Charge transfer with four strictly correlated electrons on 10 sites of a square lattice

A finite lattice model has four electrons, at most one per site. The sites are A (0,0), B (1,0), C (2,0), D (3,0), E (1,1), F (5,0), G (6,0), H (5,1), J (6,1), K (6,2):

  A B C D   F G
    E       H J
              K

The gate-screened pair energy 100(1/r − 1/√(r² + 9)) is rounded to w = 68, 41, 22, 18, 10, 9, 6, 5, 5, 4, 3, 3, 2, 2, 2, 2 at squared distances r² = 1, 2, 4, 5, 9, 10, 13, 16, 17, 20, 25, 26, 29, 36, 37, 40. For 0 ≤ x ≤ 0.7 the mean occupations are ρ = A 0.65, B 1 − x, C 0.65, D 0.35, E 0.7 − x, F 0.15, G 0.1 + x, H 0.1 + x, J 0.15, K 0.15. A plan is a mixture of configurations (lists of occupied sites) with these means, and V(x) is the least mean repulsion of any plan.

The pair energies are
   B  C  D  E  F  G  H  J  K
A 68 22 10 41  3  2  3  2  2
B    68 22 68  5  3  5  3  2
C       68 41 10  5  9  5  4
D          18 22 10 18  9  6
E              5  3  5  3  3
F                68 68 41 18
G                   41 68 22
H                      68 41
J                         68

Lower bounds. For a potential u on the sites, let c be the least of repulsion minus summed u over the 210 configurations. Averaging over a plan gives V(x) ≥ c + Σ u_i ρ_i(x), a line of slope u_G + u_H − u_B − u_E. Each u below is optimal at the stated x, and a configuration that attains c is in brackets.
1. At x = 0, u = (108, 182, 155, 88, 128, 10, 2, 9, 2, 0) has c = 176 − 455 = −279 (ABCF) and Σuρ = 476.25 − 299x, so V ≥ 197.25 − 299x.
2. At x = 0.7, u = (0, 15, 43, 45, 11, 55, 45, 74, 65, 40) has c = 83 − 163 = −80 (ACFJ) and Σuρ = 102.3 + 93x, so V ≥ 22.3 + 93x.
3. Lines 1 and 2 cross at x ≈ 0.45, where u = (50, 99, 85, 50, 59, 27, 20, 31, 19, 0) has c = 115 − 219 = −104 (ABDG) and Σuρ = 257.55 − 107x, so V ≥ 153.55 − 107x.
4. Lines 1 and 3 cross at x ≈ 0.23, where u = (69, 132, 122, 69, 78, 13, 5, 12, 4, 0) has c = 176 − 336 = −160 (ABCF) and Σuρ = 339.15 − 193x, so V ≥ 179.15 − 193x.
5. Lines 2 and 3 cross at x ≈ 0.66, where u = (16, 56, 39, 16, 38, 15, 5, 34, 25, 0) has c = 83 − 95 = −12 (ACFJ) and Σuρ = 133.85 − 55x, so V ≥ 121.85 − 55x.
6. Lines 1 and 4 cross at x ≈ 0.17, where u = (108, 182, 155, 91, 128, 13, 5, 12, 4, 0) has c = 176 − 458 = −282 (ABCF) and Σuρ = 478.65 − 293x, so V ≥ 196.65 − 293x.
7. Lines 3 and 4 cross at x ≈ 0.30, where u = (69, 132, 122, 69, 78, 33, 25, 32, 24, 0) has c = 176 − 356 = −180 (ABCF) and Σuρ = 349.15 − 153x, so V ≥ 169.15 − 153x.
8. Lines 3 and 5 cross at x ≈ 0.61, where u = (29, 78, 61, 29, 38, 15, 5, 34, 25, 0) has c = 114 − 161 = −47 (ABDJ) and Σuρ = 183.15 − 77x, so V ≥ 136.15 − 77x.
9. Lines 2 and 5 cross at x ≈ 0.67, where u = (2, 28, 14, 5, 24, 15, 5, 34, 25, 0) has c = 83 − 56 = 27 (ACFJ) and Σuρ = 66.85 − 13x, so V ≥ 93.85 − 13x.
10. Lines 1 and 6 cross at x = 0.1, where u = (108, 182, 155, 90, 128, 12, 4, 11, 4, 0) has c = 176 − 457 = −281 (ABCF) and Σuρ = 477.95 − 295x, so V ≥ 196.95 − 295x.
11. Lines 3 and 7 cross at x ≈ 0.34, where u = (50, 99, 65, 26, 59, 23, 20, 27, 19, 0) has c = 115 − 195 = −80 (ABDG) and Σuρ = 235.15 − 111x, so V ≥ 155.15 − 111x.
12. Lines 3 and 8 cross at x = 0.58, where u = (50, 99, 82, 50, 59, 33, 23, 34, 22, 0) has c = 115 − 222 = −107 (ABDG) and Σuρ = 257.55 − 101x, so V ≥ 150.55 − 101x.

Upper bounds. At both ends, and wherever the highest line changes, a plan attains it:
x = 0: 0.35 ABDE + 0.15 ABCF + 0.15 BCEK + 0.1 ABCH + 0.1 BCEG + 0.1 BCEJ + 0.05 ABCJ costs 0.35·227 + 0.15·176 + 0.15·186 + 0.1·175 + 0.1·188 + 0.1·188 + 0.05·168 = 197.25.
Lines 1 and 10, x = 0.3/4 = 0.075: 0.2 ABDE + 0.175 BCEG + 0.15 ABCF + 0.15 BDEK + 0.125 ABCJ + 0.1 ABCH + 0.075 ACEH + 0.025 BCEJ costs 0.2·227 + 0.175·188 + 0.15·176 + 0.15·119 + 0.125·168 + 0.1·175 + 0.075·121 + 0.025·188 = 174.825.
Lines 10 and 6, x = 0.3/2 = 0.15: 0.2 ABCG + 0.15 ABCF + 0.15 ACEH + 0.15 BDEJ + 0.15 BDEK + 0.1 ABCH + 0.05 ABDE + 0.05 BCEG costs 0.2·168 + 0.15·176 + 0.15·121 + 0.15·123 + 0.15·119 + 0.1·175 + 0.05·227 + 0.05·188 = 152.7.
Lines 6 and 4, x = 17.5/100 = 0.175: 0.225 ABCG + 0.175 ACEH + 0.15 ABCF + 0.15 BDEJ + 0.15 BDEK + 0.1 ABCH + 0.05 BDEG costs 0.225·168 + 0.175·121 + 0.15·176 + 0.15·123 + 0.15·119 + 0.1·175 + 0.05·124 = 145.375.
Lines 4 and 7, x = 10/40 = 0.25: 0.25 ACEH + 0.15 ABCG + 0.15 ABDG + 0.15 BCFK + 0.15 BDEJ + 0.1 ABCH + 0.05 BDEG costs 0.25·121 + 0.15·168 + 0.15·115 + 0.15·107 + 0.15·123 + 0.1·175 + 0.05·124 = 130.9.
Lines 7 and 11, x = 14/42 = 1/3: 4/15 ACEH + 0.2 ABDG + 1/6 BCGH + 0.15 BCFK + 7/60 ABDJ + 1/15 ACEG + 1/30 BDEJ costs (4/15)·121 + 0.2·115 + (1/6)·131 + 0.15·107 + (7/60)·114 + (1/15)·114 + (1/30)·123 = 118.15.
Lines 11 and 3, x = 1.6/4 = 0.4: 0.2 ABDG + 0.2 ACEH + 0.2 ACGH + 0.15 BCFK + 0.1 BCGH + 0.1 BDEJ + 0.05 ABDJ costs 0.2·115 + 0.2·121 + 0.2·82 + 0.15·107 + 0.1·131 + 0.1·123 + 0.05·114 = 110.75.
Lines 3 and 12, x = 3/6 = 0.5: 0.5 ACGH + 0.15 BCFK + 0.15 BDEJ + 0.1 ABDH + 0.05 ABDG + 0.05 BDEG costs 0.5·82 + 0.15·107 + 0.15·123 + 0.1·126 + 0.05·115 + 0.05·124 = 100.05.
Lines 12 and 8, x = 14.4/24 = 0.6: 0.6 ACGH + 0.15 BDFK + 0.1 BDEJ + 0.05 ABDJ + 0.05 BCGH + 0.05 BDGH costs 0.6·82 + 0.15·75 + 0.1·123 + 0.05·114 + 0.05·131 + 0.05·99 = 89.95.
Lines 8 and 5, x = 14.3/22 = 0.65: 0.55 ACGH + 0.15 BDGH + 0.1 ACFJ + 0.05 BDEJ + 0.05 BDFK + 0.05 BDGK + 0.05 BDHK costs 0.55·82 + 0.15·99 + 0.1·83 + 0.05·123 + 0.05·75 + 0.05·65 + 0.05·94 = 86.1.
Lines 5 and 9, x = 28/42 = 2/3: 0.5 ACGH + 11/60 BDGH + 2/15 ACFJ + 1/15 BDGK + 1/15 BDHK + 1/60 ADEJ + 1/60 BDFK + 1/60 CEGH costs 0.5·82 + (11/60)·99 + (2/15)·83 + (1/15)·65 + (1/15)·94 + (1/60)·83 + (1/60)·75 + (1/60)·104 = 5111/60.
Lines 9 and 2, x = 71.55/106 = 0.675: 0.5 ACGH + 0.175 BDGH + 0.15 ACFJ + 0.075 BDGK + 0.075 BDHK + 0.025 DEGH costs 0.5·82 + 0.175·99 + 0.15·83 + 0.075·65 + 0.075·94 + 0.025·95 = 85.075.
x = 0.7: 0.45 ACGH + 0.2 BDGH + 0.15 ACFJ + 0.05 ADGH + 0.05 BDGK + 0.05 BDHK + 0.05 CGHK costs 0.45·82 + 0.2·99 + 0.15·83 + 0.05·84 + 0.05·65 + 0.05·94 + 0.05·122 = 87.4.
Mixing neighbouring plans attains it in between, so V is exact throughout. Its greatest sag below its end-to-end chord is 27.12, and relative to that the largest gap was 155% with 2 lines, 22% with 3, 8.9% with 4, 7.0% with 5 or 6, 3.3% with 7 and 1.8% with 8 to 11.

At a kink two potentials are optimal, so their difference stops a combination of counts n from fluctuating:
x | slope | in every optimal plan
0.075 | −299 → −295 | n(DFGHJ) = 1
0.15 | −295 → −293 | n(DFGH) = 1
0.175 | −293 → −193 | 50n(BE) + 39n(A) + 33n(C) + 22n(D) = 122, and also n(ABE) = 2
0.25 | −193 → −153 | n(FGHJ) = 1
1/3 | −153 → −111 | 5n(K) − 5n(F) − 14n(AE) − 28n(B) − 38n(D) − 52n(C) = −80
0.4 | −111 → −107 | 6n(D) + 5n(C) + n(FH) = 6, and also n(DFH) = 1
0.5 | −107 → −101 | 2n(F) + n(GHJ) − n(C) = 1
0.6 | −101 → −77 | 8n(J) + 7n(HK) + n(FG) = 8, and also n(FGJ) = 1
0.65 | −77 → −55 | 22n(BC) + 13n(AD) = 35
2/3 | −55 → −13 | 28n(B) + 25n(C) + 14n(AE) + 11n(D) = 39
0.675 | −13 → 93 | 53n(BE) + 42n(A) + 11n(C) = 53, and also n(ABE) = 1
For any bias b between −13 and 93, V(x) − bx is least at x = 0.675.